Free energy of the three-state Potts antiferromagnet in a field on the dice lattice

The infinite dice lattice has sites A, B and C in each cell (x,y). The bonds are A–B, A–B(−1,0), A–B(0,−1), B–C, B–C(−1,0), B–C(0,−1) and their translates, where a bare letter means cell 0. Each site has a colour a, b or c. δᵢⱼ is 1 for equal colours, uᵢ is 1 for colour a, and both are otherwise 0. The Boltzmann weight has a factor (1/5)^δᵢⱼ for each bond and 3^uᵢ for each site. Z sums these weights on a box of N sites with free boundaries. Bound p = lim (ln Z)/N, which is −βf per site.

Bounds are rounded outwards (lower ones down, upper ones up). Gaps and percentages come from the printed numbers.

Give the states a, b, c independent probabilities (16/17, 1/34, 1/34) on A and C; (0, 1/2, 1/2) on B. By Gibbs–Bogoliubov, p is at least any state's entropy plus its mean log weight, here 0.4074 + (1/17) ln(1/5) + (32/51) ln 3, so p ≥ 1.0020.

Order the sites by y, then x, then letter, and write the weight as a product of one factor W per site, which depends on that site and on a few earlier ones, its shield. Summing over the last site turns its W into a number R(shield), and so on backwards, so each site multiplies Z by between min R and max R. Moving a positive factor from some sites in one W to their translates in another leaves p unchanged, and can make R more even. Each site is numbered 0, and its shield 1, 2, … is the first k of its list, but always includes those before the semicolon, with which it interacts.
A: B(−1,0), B(0,−1); C(−1,0), C(0,−1), B(1,−1), C(1,−1), B(2,−1)
B: A, C(−1,0), C(0,−1); B(1,−1), C(1,−1), B(2,−1), B(−1,0)
C: B; C(1,−1), B(2,−1), B(1,−1), C(2,−1), C(−1,0), B(3,−1)
Shield states are listed up to exchanging b and c.

With nothing moved, only the sites that interact with site 0 matter.
A: W = (1/5)^(δ₀₁ + δ₀₂) · 3^u₀, so R(aa) = 3/25 + 2 = 53/25, R(ab) = R(ba) = 3/5 + 1/5 + 1 = 9/5, R(bb) = 3 + 1/25 + 1 = 101/25, R(bc) = 3 + 2×1/5 = 17/5.
B: W = (1/5)^(δ₀₁ + δ₀₂ + δ₀₃) · 3^u₀, so R(aaa) = 3/125 + 2 = 253/125, R(aab) = R(aba) = R(baa) = 3/25 + 1/5 + 1 = 33/25, R(abb) = R(bab) = R(bba) = 3/5 + 1/25 + 1 = 41/25, R(abc) = R(bac) = R(bca) = 3/5 + 2×1/5 = 1, R(bbb) = 3 + 1/125 + 1 = 501/125, R(bbc) = R(bcb) = R(bcc) = 3 + 1/25 + 1/5 = 81/25.
C: W = (1/5)^δ₀₁ · 3^u₀, so R(a) = 3/5 + 2 = 13/5, R(b) = 3 + 1/5 + 1 = 21/5.
Hence 9/5 × 1 × 13/5 ≤ e^(3p) ≤ 101/25 × 501/125 × 21/5, and 0.514 ≤ p ≤ 1.407.

At k = 1, move factors from 1 of A to 0 of B; 2 of A to 0 of B and 1 of C to 0 of B.
A: W = (1/5)^(δ₀₁ + δ₀₂) · 3^u₀ · (4/3)^(u₁ + u₂), so R(aa) = 16/75 + 2×16/9 = 848/225, R(ab) = R(ba) = 4/5 + 4/15 + 4/3 = 12/5, R(bb) = 3 + 1/25 + 1 = 101/25, R(bc) = 3 + 2×1/5 = 17/5.
B: W = (1/5)^(δ₀₁ + δ₀₂ + δ₀₃) · 3^u₀ · (3/4)^(2u₀) · (2/3)^u₀, so R(aaa) = 0.009 + 2 = 2.009, R(aab) = R(aba) = R(baa) = 0.045 + 0.200 + 1 = 1.245, R(abb) = R(bab) = R(bba) = 0.225 + 0.040 + 1 = 1.265, R(abc) = R(bac) = R(bca) = 0.2250 + 2×0.2000 = 0.6250, R(bbb) = 1.125 + 0.008 + 1 = 2.133, R(bbc) = R(bcb) = R(bcc) = 1.125 + 0.040 + 0.200 = 1.365.
C: W = (1/5)^δ₀₁ · 3^u₀ · (3/2)^u₁, so R(a) = 9/10 + 2×3/2 = 39/10, R(b) = 3 + 1/5 + 1 = 21/5.
Hence, rounding outwards, 12/5 × 0.6250 × 39/10 ≤ e^(3p) ≤ 101/25 × 2.133 × 21/5, and 0.588 ≤ p ≤ 1.197.

Next, arbitrary moved factors are optimized for each side separately, the lower one by a local search. The upper bound is then the Markov entropy decomposition, which replaces the entropy per site by that of a site given its shield. Gaps are relative to Δ = p − 0.3919, the gain over uniformly random states, which is 0.663 at the midpoint of the best bounds.
k | shield states | p ≥ | p ≤ | gap/Δ | time
1 | 21 | 1.010 | 1.175 | 25% | 0.2 s
2 | 24 | 1.022 | 1.119 | 15% | 0.2 s
3 | 42 | 1.023 | 1.113 | 14% | 0.2 s
4 | 123 | 1.050 | 1.067 | 2.6% | 0.4 s
5 | 366 | 1.050 | 1.065 | 2.3% | 0.8 s
6 | 1,095 | 1.050 | 1.061 | 1.7% | 3 s
7 | 3,282 | 1.0502 | 1.0599 | 1.5% | 57 s

Adding C(0,−1) for A, B(1,−1) for B and B(1,−1) for C at k = 4 divides the gap by 5.3, while adding C(−1,0) for A and B(2,−1) for C at k = 3 removes 7.2% of it. The Bethe approximation, 1.0548, is not excluded by the bounds. At k = 5, the upper bound is 1.407 with nothing moved, 1.175 with one-site factors, 1.069 with pairs and 1.065 with triples, as with all factors.

The local distribution that attains the k = 7 upper bound has, uncertified, ⟨δᵢⱼ⟩ = 0.022 and ⟨uᵢ⟩ = 0.569, against 0.029 and 0.627 in the product state. With the weight 3^(uᵢ) changed to w^(uᵢ), the bounds on p are these.
w | product state ≥ | k = 5 ≥ | k = 5 ≤
3/2 | 0.622 | 0.659 | 0.715
2 | 0.753 | 0.814 | 0.849
5/2 | 0.887 | 0.940 | 0.964
3 | 1.002 | 1.050 | 1.065
4 | 1.184 | 1.217 | 1.231
5 | 1.327 | 1.3547 | 1.3636
8 | 1.632 | 1.6495 | 1.6544